Weighted cluster bounds for the symmetric periodic Anderson model on the CdSO₄ net at n = 2

Spin-½ electrons move on an infinite three-dimensional lattice with sites A and B in each cell. Each site i also has a second orbital, labelled i′. Each cell's bonds, with the far end's cell offset in brackets, are of two types:
  α: A–B, B–A(0,0,1)
  β: A–A(1,0,0), B–B(0,1,0)
Each site has four bonds.

  H = −Σ_bonds t T_ij + Σ_sites [(U₂/2) q_i′² − v T_ii′],

with T_ij = Σ_σ (c†_iσ c_jσ + h.c.) and q_i = n_i − 1. Here t = 1, U₂ = 4 and v = 2. There are n = 2 electrons per site, or 4 per cell, and e is the ground-state energy per site. How well do clusters of 2 to 4 sites, and stars, bound e from below?

Bounds are rounded outwards (lower ones down, upper ones up), and levels are rounded down unless marked “about”. Unless stated otherwise, gaps and percentages come from the printed numbers.

Single bonds. Sharing each site's terms equally among its bonds writes H as a sum of two-site operators h.
  α, 2 per cell: h = −T_12 − 0.5(T_11′ + T_22′) + 0.5(q_1′² + q_2′²). With N = 0 to 8 electrons the lowest levels are 1, 0.25 − 0.25√5 ≥ −0.3091, −1.5950, −2.1749, −2.4800, −2.1749, −1.5950, 0.25 − 0.25√5 ≥ −0.3091 and 1.
  β, 2 per cell: the same h as α.
The minima add, so e ≥ [2 × (−2.48) + 2 × (−2.48)]/2 = −4.9600.

Stars. Give each site its own terms and half of each of its bonds. Its neighbours then enter through a single orbital 2, with hopping ½√(Σt²).
  Σt² = 4 × 1², so h = −T_12 − 2 T_11′ + 2 q_1′², with lowest levels 2, −1.3235, −3.5806, −3.6635, −3.5806, −1.3235 and 2 for N = 0 to 6.
So e ≥ 2 × (−3.6635)/2 = −3.6635.

Upper bounds come from trial states. Uncorrelated sites, filled at random so as to minimize just the on-site terms, have energy about −3.1231. A Hartree–Fock state with no appreciable local spins and about equal densities on all sites gives e ≤ −3.4551. Separate rods holding 5/8 of the bonds, in matrix-product states of bond dimension 50, give e ≤ −3.4313. A gap is the distance from a lower bound to −3.4551, relative to the energy −3.1231 + 3.4551 = 0.3320 gained over the uncorrelated sites.

Anderson's clusters. Averaging a ground state over the lattice's symmetries keeps its energy and gives equivalent terms equal means. All sites are equivalent. So if a cluster operator h has the same total coefficient, for each type of term, as one cell of H, then 2e = ⟨h⟩, which is at least the lowest level λ of h over all sectors of particle number and Sᶻ. Particle–hole symmetry makes a chemical potential unnecessary. A cluster's means refer to the lowest state of h, or to a mixture if there are several. The table gives the lower bound on e when each total is shared equally, and when the shares are optimized. Sites are named by position, so B100 is site B of cell (1,0,0).
row | sites | shape | bonds | largest sector | equal weights | optimized | gap | seconds
(a) | A000 B000 B010 | path | 1α 1β | 400 | −4.4383 | −4.1613 | 213% | 0.3
(b) | A000 B000 A010 B010 | path | 2α 1β | 4900 | −4.3926 | −4.1055 | 196% | 7
(c) | A000 B000 A001 B010 | star | 2α 1β | 4900 | −4.3752 | −3.9077 | 136% | 7
Optimized, (a) with 3 sites beats every equal-weight row. No row reaches the star bound.

Number the sites as listed, from 1. Row (a) has bonds α 12, β 23. In its certificate, h is the sum over rows of the coefficient times the average of the operators.
operators | equal share | mean at equal shares (uncertified) | optimized coefficient, rounded
T_ii′, total −4:
  T_11′ | 1/3 | 1.54 | −0.11
  T_22′ | 1/3 | 1.14 | −3.78
  T_33′ | 1/3 | 1.54 | −0.11
q_i′², total 4:
  q_1′² | 1/3 | 0.32 | 0.1
  q_2′² | 1/3 | 0.24 | 3.81
  q_3′² | 1/3 | 0.32 | 0.09
The terms that leave no choice add −2 T_12 − 2 T_23.
With 0, 1, 2, … electrons the lowest levels are about 4.00, −2.51, −7.44, −7.94, −8.11, −8.25, −8.323, −8.25, −8.11, −7.94, −7.44, −2.51, 4.00. The proved minimum gives e ≥ −8.3226/2 = −4.1613. Equal weights let ⟨T_33′⟩ exceed ⟨T_22′⟩ by 0.40, and the optimum brings both to about 1.37.

Reweighting (a) gains 0.2770, or 28% of its gap at equal weights. By the unrounded bounds of separate runs, reweighting only T_ii′ gives 57% of that gain and only q_i′² gives 4%.

The gap 0.7062 of (a) splits among the terms of H by the difference of their uncertified means:
term | coefficient per site | mean in the bound | in the best trial state | part of the gap
T_ii′ | −2 | 1.3701 | 1.8076 | −0.8750
T_ij on α bonds | −1 | 0.9902 | 0.4206 | 0.5696
T_ij on β bonds | −1 | 0.9901 | 0.4195 | 0.5706
q_i′² | 2 | 0.2796 | 0.5000 | 0.4408
These approximate parts add up to 0.7060.

Result: −3.6635 ≤ e ≤ −3.4551, a gap of 63%. The lower bound comes from the stars, as worked above.